Frustrating spins 3/2 on a pair of butterflies sharing a wing tip

All 7 sites have spin s = 3/2. H = Σ J Sᵢ·Sⱼ over 10 bonds:
J = 3 on 1–2, 5–6
J = 2 on 1–3, 2–4, 4–5, 6–7
J = x on 1–4, 2–3, 4–6, 5–7
As x rises from 0, bound the first point x* at which the ground state's total spin changes.

Bounds are rounded outwards (lower ones down, upper ones up), and the intercepts and slopes of the states' lines are rounded up. Percentages come from the printed bounds.

Write H = A + xB. For x ≤ 0, Lieb–Mattis applies to the sublattices {1,4,6} and {2,3,5,7}, of spins 3×3/2 = 9/2 and 4×3/2 = 6, so S = 3/2. Let E be the lowest energy with S = 3/2, and F that of the other 10 sectors. Certified diagonalization (0.2 s) gives, at x = 0:
S | multiplets | energy ≥ | slope ⟨B⟩ ≤
1/2 | 210 | −39.331 | 7.149
3/2 | 364 | −40.451 | 8.111
5/2 | 426 | −37.967 | 7.656
7/2 | 400 | −34.290 | 7.301
9/2 | 315 | −29.338 | 7.038
The 6 sectors left out have energy ≥ −22.913.

Split B into solvable pieces, with S(…) summing spins:
  S₄·S(1,6) ≥ −(3/2)×(3 + 1) = −6
  S₂·S₃ ≥ −(3/2)×(3/2 + 1) = −3.75; likewise S₅·S₇
So B ≥ −6 − 2×3.75 = −13.5. By Weyl, F ≥ −39.331 − 13.5x while E's state at x = 0 gives E ≤ −40.45 + 8.111x, so x* ≥ 1.119/21.611 ≥ 0.0517.

E and F are concave, so they lie above their chords and below their states' lines ⟨A⟩ + x⟨B⟩. The spin holds while one of E's lines is under F's chords, and has changed once one of F's lines is under E's chords. A coarse scan first finds the spin changed at x = 2, so start there.
x = 2: E ≥ −33.952 with line −22.225 − 5.862x, and F ≥ −35.526 (S = 1/2) with line −20.012 − 7.756x.
  −40.45 + 8.111x minus F's chord is −1.119 at 0 and 11.298 at 2, so x* ≥ 2×1.119/12.417 ≥ 0.18.
  −20.012 − 7.756x minus E's chord is 20.439 at 0 and −1.572 at 2, so x* ≤ 2×20.439/22.011 ≤ 1.86.
x = 1: E ≥ −33.122 with line −38.595 + 5.475x, and F ≥ −32.989 (S = 1/2) with line −38.052 + 5.065x.
  −40.45 + 8.111x minus F's chord is −1.119 at 0 and 0.65 at 1, so x* ≥ 1×1.119/1.769 ≥ 0.63.
  −20.012 − 7.756x minus E's chord is 5.354 at 1 and −1.572 at 2, so x* ≤ 1 + 1×5.354/6.926 ≤ 1.78.
x = 0.8: E ≥ −34.355 with line −39.722 + 6.711x, and F ≥ −34.076 (S = 1/2) with line −38.686 + 5.765x.
  [0, 0.8] is safe: at worst, at 0.8, −34.353 < −34.076.
  [0.8, 1] is safe: at worst, at 1, −33.120 < −32.989.
  −38.595 + 5.475x minus F's chord is −0.131 at 1 and 7.881 at 2, so x* ≥ 1 + 1×0.131/8.012 ≥ 1.01.
x = 1.5: E ≥ −32.006 with line −29.846 − 1.439x, and F ≥ −32.54 (S = 1/2) with line −27.444 − 3.396x.
  −38.595 + 5.475x minus F's chord is −0.131 at 1 and 2.1575 at 1.5, so x* ≥ 1 + 0.5×0.131/2.2885 ≥ 1.02.
  −27.444 − 3.396x minus E's chord is 2.282 at 1 and −0.532 at 1.5, so x* ≤ 1 + 0.5×2.282/2.814 ≤ 1.41.
x = 1.2: E ≥ −32.2405 with line −35.9847 + 3.1203x, and F ≥ −32.1969 (S = 1/2) with line −33.4148 + 1.015x.
  −38.595 + 5.475x minus F's chord is −0.131 at 1 and 0.1719 at 1.2, so x* ≥ 1 + 0.2×0.131/0.3029 ≥ 1.08.
  −27.444 − 3.396x minus E's chord is 0.7213 at 1.2 and −0.532 at 1.5, so x* ≤ 1.2 + 0.3×0.7213/1.2533 ≤ 1.38.
x = 1.15: E ≥ −32.4145 with line −36.8169 + 3.8284x, and F ≥ −32.2821 (S = 1/2) with line −37.2305 + 4.303x.
  [1, 1.15] is safe: at worst, where two of E's lines meet at 1.7781/1.6466, −32.682 < −32.613.
  [1.15, 1.2] is safe: at worst, at 1.2, −32.240 < −32.197.
  −35.9847 + 3.1203x minus F's chord is −0.04344 at 1.2 and 1.23575 at 1.5, so x* ≥ 1.2 + 0.3×0.04344/1.27919 ≥ 1.21.
x = 1.3: E ≥ −32.0058 with line −34.0232 + 1.552x, and F ≥ −32.1617 (S = 1/2) with line −31.7031 − 0.3526x.
  −35.9847 + 3.1203x minus F's chord is −0.04344 at 1.2 and 0.23339 at 1.3, so x* ≥ 1.2 + 0.1×0.04344/0.27683 ≥ 1.215.
  −33.4148 + 1.015x minus E's chord is 0.0437 at 1.2 and −0.0895 at 1.3, so x* ≤ 1.2 + 0.1×0.0437/0.1332 ≤ 1.233.

So 1.215 ≤ x* ≤ 1.233. The width is 1.5% of the lower end, and Weyl's bound reached 4.3% of that end. To first order in x, S = 1/2 would cross at (−39.331 + 40.451)/(8.111 − 7.149) ≈ 1.16. Classical spins start to cant near 0.857. Further diagonalization finds a ground state with S = 1/2 at x = 1.24, 2, 3 and 4; S = 3/2 at x = 6, 10 and 20.